The spin of four strongly repelling electrons on a seven-site cluster with 16 bonds

The seven sites have one orbital each, and the 16 bonds are 1–2–…–7, 1–3, 1–4, 1–5, 1–6, 1–7, 2–6, 2–7, 3–6, 4–7 and 5–7. The Hamiltonian is H = −Σ tᵢⱼhᵢⱼ + U Σ nᵢ↑nᵢ↓, where hᵢⱼ = Σσ (c†ᵢσ cⱼσ + h.c.) hops along a bond. The hopping tᵢⱼ is 2 on 3–6 and 4–7, and 1 on the other bonds.

This finite Hubbard model holds four electrons, and E(S) is its lowest energy with total spin S. Which spin does the ground state have at large U, and from which U on can that be proved?

Each U that suffices for the proof is rounded up, as are bounds marked ≤. Ratios come from the printed numbers.

The one-electron levels are −5.24338, −1.39138, 0.22713, 0.41790, 1, 1.82548 and 3.16425. The fully polarized state fills the lowest four, for an energy of −5.9897 at any U. Let T be the hopping, P project on states with no doubly occupied site, and Q = 1 − P. At U = ∞ only PTP is left.

S | multiplets in P | in Q | lowest of T | lowest of PTP
0 | 70 | 126 | −13.2695 | −8.1378
1 | 105 | 105 | −11.6510 | −7.6268
2 | 35 | 0 | −5.9897 | −5.9897

The singlet wins at U = ∞, and since that state feels no repulsion, its energy E* ≈ −8.1378 is an upper bound at every U. For another spin, let γ be the height of PTP above E*, and κ the depth of T below E*, so that Q(H − E*)Q ≥ U − κ. With B = QTP, the Schur complement shows that this spin lies above E* once U > κ + ‖B(PTP − E*)⁻¹B†‖, and more crudely once U > κ + ‖B‖²/γ. For S = 1 the crude value is about 3.5132 + 32.903/0.5110. Keeping all of QHQ gives the exact U at which the spin passes E*. Each value is rounded up and verified (0.03 s in all), and covers every larger U. S = 2 has no states in Q, and stays above E*.

S | κ | γ | ‖B‖² | U that suffices: crude | with the resolvent | with all of QHQ
1 | 3.5132 | 0.5110 | 32.903 | 68.0 | 54.5 | 46.5

So the ground state is a singlet for every U ≥ 46.5. The crude test asks for 1.46 times that, and the resolvent for 1.17 times. The singlet's own energy is lower at finite U, and an upper bound found at one U holds for all smaller U. Using it in place of E* extends the proof a step at a time.

from U | E(0) ≤ | first other spin to reach it | proved down to U
46.5 | −8.7878 | 1 | 18
18 | −9.5869 | 1 | 8.41
8.41 | −10.5463 | 1 | 3.35
3.35 | −11.7333 | none | 0

Together these prove S = 0 for all U ≥ 0. Uncertified values of E(S) − E*, for the spins that depend on U, are:

U | S = 0 | S = 1
1 | −4.573 | −3.129
2 | −4.107 | −2.793
5 | −3.108 | −2.021
10 | −2.175 | −1.254
20 | −1.336 | −0.556
50 | −0.608 | 0.034
100 | −0.317 | 0.264

Other electron numbers N < 7 go the same way.

N | E* | other S | κ | γ | ‖B‖² | U with the resolvent | with all of QHQ
2 | −8.7590 (S = 0) | 1 | −2.1242 | 2.1242 | 0.00 | 0 | 0
3 | −8.7682 (S = 1/2) | 3/2 | −2.3606 | 2.3606 | 0.00 | 0 | 0
5 | −6.1258 (S = 3/2) | 1/2 | 6.9166 | 0.0087 | 47.21 | 3485 | 3475
5 | the same | 5/2 | −1.1361 | 1.1361 | 0.00 | 0 | 0
6 | −3.7869 (S = 0) | 1 | 8.8376 | 0.0883 | 47.50 | 323 | 313
6 | the same | 2 | 6.4462 | 0.1892 | 29.90 | 119 | 111
6 | the same | 3 | −0.6227 | 0.6227 | 0.00 | 0 | 0